An electron and a repulsive charge in a spherical cavity with a harmonic potential and a Robin wall: Temple and Lehmann bounds

In effective atomic units, H = −½∇² + 1/r + 0.005r² acts in the 3D continuum region r < 6, with ∂ψ/∂r = −0.25ψ at r = 6. Enclose E, the lowest level with ℓ = 1. Levels are counted within that sector.

Bounds, including intermediate ones, are rounded outwards (lower ones down, upper ones up). Gaps and percentages come from the printed numbers.

If E < ρ ≤ E₂, the second level, then (H − E)(H − ρ) ≥ 0. That gives Temple's E ≥ ⟨H⟩ − variance/(ρ − ⟨H⟩) whenever ⟨H⟩ < ρ. Since 1/r + 0.005r² ≥ 0.322, and the second level without it is at least 0.5341, E₂ ≥ 0.8561. Rounding down, take ρ = 0.85.

Put r = 6x and write the radial function as r f(x). On 0 < x < 1,
  Hf = [−25x f″ − 100f′ + (300 + 324x³)f]/(1800x).
The measure is x⁴ dx, and f needs f′(1) = −(5/2)f(1). The first three basis functions are
  f₁ = 7 − 5x,  Hf₁ = (13/9)/x − 5/6 + (63/50)x² − (9/10)x³
  f₂ = 9x − 7x²,  Hf₂ = −(1/2)/x + 89/36 − (7/6)x + (81/50)x³ − (63/50)x⁴
  f₃ = 11x² − 9x³,  Hf₃ = −55/36 + (49/12)x − (3/2)x² + (99/50)x⁴ − (81/50)x⁵
i, j | ⟨fᵢ, fⱼ⟩ | ⟨fᵢ, Hfⱼ⟩ | ⟨Hfᵢ, Hfⱼ⟩
1, 1 | 179/105 | 1433/1800 | 70818281/187110000
1, 2 | 81/56 | 7189/10800 | ≈0.304662837
2, 2 | 319/252 | 117631/198000 | ≈0.283616447
1, 3 | 5/4 | 339379/594000 | 19096757/73710000
2, 3 | 403/360 | 211427/396000 | ≈0.263827189
3, 3 | 499/495 | 20369/40950 | ≈0.263153193

Alone, f₁ has ⟨H⟩ = 10031/21480 ≈ 0.4670 and variance 0.003934. Subtracting 0.003934/0.383 ≈ 0.0103 gives E ≥ 0.4567.
The 2×2 secular equation ε² − 1.44166ε + 0.453698 ≈ 0 has roots 0.46413 and 0.97754 (rounded up), so E ≤ 0.46413. Lehmann's vector, which maximizes the Temple bound, is near
  f = f₁ + f₂ = 7 + 4x − 7x²,
  Hf = (17/18)/x + 59/36 − (7/6)x + (63/50)x² + (18/25)x³ − (63/50)x⁴,
with ⟨H⟩ ≈ 0.46414 and variance 0.001408. Subtracting 0.001408/0.3859 ≈ 0.00365 gives E ≥ 0.46049.
The 3×3 secular equation ε³ − 3.23111ε² + 3.01639ε − 0.803245 ≈ 0 has roots 0.46309, 0.95866 and 1.8094 (rounded up), so E ≤ 0.46309. Lehmann's vector is near
  f = f₁ + 6f₂ − 3f₃ = 7 + 49x − 75x² + 27x³,
  Hf = −(14/9)/x + 223/12 − (77/4)x + (144/25)x² + (441/50)x³ − (27/2)x⁴ + (243/50)x⁵,
with ⟨H⟩ ≈ 0.463187 and variance 1.089e-4. Subtracting 1.089e-4/0.3868 ≈ 0.000282 gives E ≥ 0.462905.

More polynomials close the gap, which is given relative to Δ = E₂ − E ≈ 0.482:
functions | Ritz upper | Temple with Ritz's vector | Lehmann lower | gap/Δ | seconds
1 | 0.467 | 0.456 | 0.456 | 0.023 | 0.002
2 | 0.4642 | 0.4603 | 0.4607 | 0.0073 | 0.002
3 | 0.46309 | 0.46285 | 0.46292 | 3.5e-4 | 0.003
4 | 0.463062 | 0.462998 | 0.463012 | 1.0e-4 | 0.005
6 | 0.46305590 | 0.46305556 | 0.46305564 | 5.4e-7 | 0.008
8 | 0.46305588285 | 0.46305588205 | 0.46305588229 | 1.2e-9 | 0.01

The lower bound that each floor gives, with three functions (the last is min Hψ/ψ for a polynomial with one node):
floor | ρ | Lehmann
potential's minimum | 0.8561 | 0.462928
local energy | 0.944 | 0.462990
At ρ = 0.85, raising the lower bound from 0.46292 to 0.46305588229 closes 80% of the 3-function gap.

Local-energy bounds on the same level with ∂ψ/∂r = −σψ at r = 6:
σ | lower | upper
0 | 0.39786 | 0.39787
0.2 | 0.45216 | 0.45217
2 | 0.59389 | 0.59390
∞ (ψ = 0) | 0.64783 | 0.64784